Ground-space overlaps and the gap of a 4-state chain with a matrix-product ground state

On an infinite chain with the states |0⟩, |1⟩, |2⟩, |3⟩, Ω has amplitudes ⋯A(s₁)A(s₂)⋯, where
A(0) = [[1,1], [1,−1]]
A(1) = [[1,−1], [1,1]]
A(2) = [[1,−1], [1,−1]]
A(3) = [[1,1], [0,1]]
In H = Σhᵢ, each h projects 2 adjacent sites on the kernel of their density matrix in Ω. Bound the bulk gap Δ.

All bounds are rounded outwards (lower ones down, upper ones up). Percentages come from the printed bounds.

The entries of A(s₁)A(s₂) give the 2-site states that occur in Ω:
(1,1): 2|00⟩ + 2|01⟩ + 2|02⟩ + |03⟩ + |13⟩ + |23⟩ + 2|30⟩ + 2|31⟩ + 2|32⟩ + |33⟩
(1,2): −2|02⟩ + 2|03⟩ + 2|10⟩ − 2|11⟩ + 2|20⟩ − 2|21⟩ − 2|32⟩ + 2|33⟩
(2,1): |03⟩ + 2|10⟩ + 2|11⟩ + 2|12⟩ + |13⟩ + |23⟩ + |30⟩ + |31⟩ + |32⟩
(2,2): 2|00⟩ − 2|01⟩ − 2|12⟩ + 2|13⟩ + 2|20⟩ − 2|21⟩ − |30⟩ + |31⟩ − |32⟩ + |33⟩
They span 4 of 16 dimensions. Products of length 1 span all 2×2 matrices and 2 sites have exactly 4 zero-energy states. So on any longer stretch those differ only by their end indices, and Ω is the infinite chain's only one.

Lower bounds. Let εₘ be the least nonzero level of m consecutive terms with open ends. Terms more than 1 apart commute, so their products are ≥ 0, and ‖h‖ ≤ 1. Squaring the block and adding its translates, as Knabe did, then gives Δ ≥ (mεₘ − 1)/(m − 1). Gosset and Mozgunov's weights j(m + 1 − j) on the terms give (25/21)(ε₄ − 1/5) at m = 4. A semidefinite program also finds a γ for which H² − γH splits into positive m-term pieces and positive distant products, so Δ ≥ γ.
m | largest matrix | εₘ ≥ | Knabe | Gosset–Mozgunov | unknowns in the program | γ | seconds
2 | 63 | 0.3813 | none | none | 67 | 0.180 | 0.06
3 | 255 | 0.3855 | 0.0782 | 0.118 | 1771 | 0.3402 | 5
4 | 1023 | 0.3701 | 0.160 | 0.2025 | – | not run | 1

The transfer map E(X) = ΣA(s)XA(s)ᵀ is [[4,0,0,4], [3,0,−1,0], [3,−1,0,0], [3,−1,−1,4]] on X₁₁,X₁₂,X₂₁,X₂₂. From (x + 2)(x − 1)(x − 2)(x − 7) = 0 its top eigenvalue is λ = 7, with left eigenvector L = [[6,−1], [−1,8]] and right R = [[8,3], [3,6]]. The next in modulus is 2, so the correlation length is 0.798.

Inner products of n-site ground states are entries of Eⁿ:
E²: [[28,−4,−4,32], [9,1,0,12], [9,0,1,12], [18,−3,−3,28]]
E³: [[184,−28,−28,240], [75,−12,−13,84], [75,−13,−12,84], [138,−25,−25,184]]
E⁴: [[1288,−212,−212,1696], [477,−71,−72,636], [477,−72,−71,636], [954,−159,−159,1288]]
E⁵: [[8968,−1484,−1484,11936], [3387,−564,−565,4452], [3387,−565,−564,4452], [6726,−1129,−1129,8968]]
They fix δ = ‖G_XY G_YZ − G_XYZ‖, where G projects on the zero-energy states of adjacent stretches X, Y, Z. Following Fannes, Nachtergaele and Werner, cover the chain by blocks XY of m terms, s = |X| = |Z| sites apart. Each is at least εₘ(1 − G), and those projectors add up to an operator with gap at least 1 − 2δ. Averaging over the s placements gives Δ ≥ (s/m)εₘ(1 − 2δ):
2+1+2 sites: δ ≤ 0.551, no bound
2+2+2 sites: δ ≤ 0.0873, Δ ≥ (2/3)·0.3855·0.8254 ≥ 0.212
3+2+3 sites: δ ≤ 0.0845, Δ ≥ (3/4)·0.3701·0.831 ≥ 0.230
Nachtergaele's martingale method instead sorts an excitation by the leftmost site Z at which it leaves the ground space. If YZ has n sites and m terms, X is infinite and δ√n < 1, then Δ ≥ εₘ(1 − δ√n)²/m:
∞+2+1 sites: δ ≤ 0.0901, δ√3 ≤ 0.157, Δ ≥ 0.3813·0.843²/2 ≥ 0.135
∞+3+1 sites: δ ≤ 0.0428, δ√4 ≤ 0.086, Δ ≥ 0.3855·0.914²/3 ≥ 0.107
∞+4+1 sites: δ ≤ 0.00746, δ√5 ≤ 0.017, Δ ≥ 0.3701·0.983²/4 ≥ 0.0894

One site has density matrix [[180,0,66,85], [0,204,54,67], [66,54,96,−11], [85,67,−11,150]]/630. A single mode Σₓe^(ikx)(Oₓ − ⟨O⟩)Ω is orthogonal to Ω, so Δ is at most its energy f/S, where f and S are the Fourier sums over all x of ⟨O₀†HOₓ⟩ and of the connected Cₓ = ⟨O₀†Oₓ⟩. Cₓ and S come from unrounded values. The 9 best distinct bounds from the |s⟩⟨t|, with k the best multiple of π/2 or π/3 for each O:
O | ⟨O⟩ | C₀, C₁, C₂ | f | k | S | Δ ≤
|0⟩⟨1| | 0 | 34/105, −16/2205, 4/315 | 0.3966 − 0.01999 cos k | 0 | 106/315 | 1.12
|0⟩⟨2| | 11/105 | 0.141, −0.0246, 0.00496 | 0.2034 − 0.04285 cos k | π | 0.2050 | 1.21
|0⟩⟨3| | 17/126 | 0.220, 0.0256, 0.0234 | 0.283 + 0.0121 cos k | 0 | 0.327 | 0.903
|1⟩⟨0| | 0 | 2/7, −16/2205, 4/315 | 0.308 − 0.0158 cos k | 0 | 94/315 | 0.980
|1⟩⟨2| | 3/35 | 533/3675, 43/3675, 17/8575 | 0.196 + 0.0191 cos k | 0 | 0.173 | 1.25
|1⟩⟨3| | 67/630 | 0.227, 0.0542, 0.00411 | 0.23480 + 0.060082 cos k | 0 | 0.34611 | 0.852
|2⟩⟨2| | 16/105 | 0.129, −0.0232, 0.00477 | 0.1846 − 0.02996 cos k | π | 0.1901 | 1.13
|3⟩⟨0| | 17/126 | 0.268, 0.0256, 0.0234 | 0.405 + 0.0229 cos k | 0 | 0.375 | 1.15
|3⟩⟨1| | 67/630 | 0.312, 0.0542, 0.00411 | 0.469 + 0.0855 cos k | 0 | 0.432 | 1.29
Optimizing a plane wave of one tensor that replaces the A's on 1, 2, 3, 4 sites (12, 48, 192, 768 parameters, 3 s) gives Δ ≤ 0.358, 0.351, 0.3502, 0.3502 at k = π.

So 0.3402 ≤ Δ ≤ 0.3502, a width of 2.9% of the upper bound. Overlapping blocks reach 66% of the upper bound, and the martingale method 39%.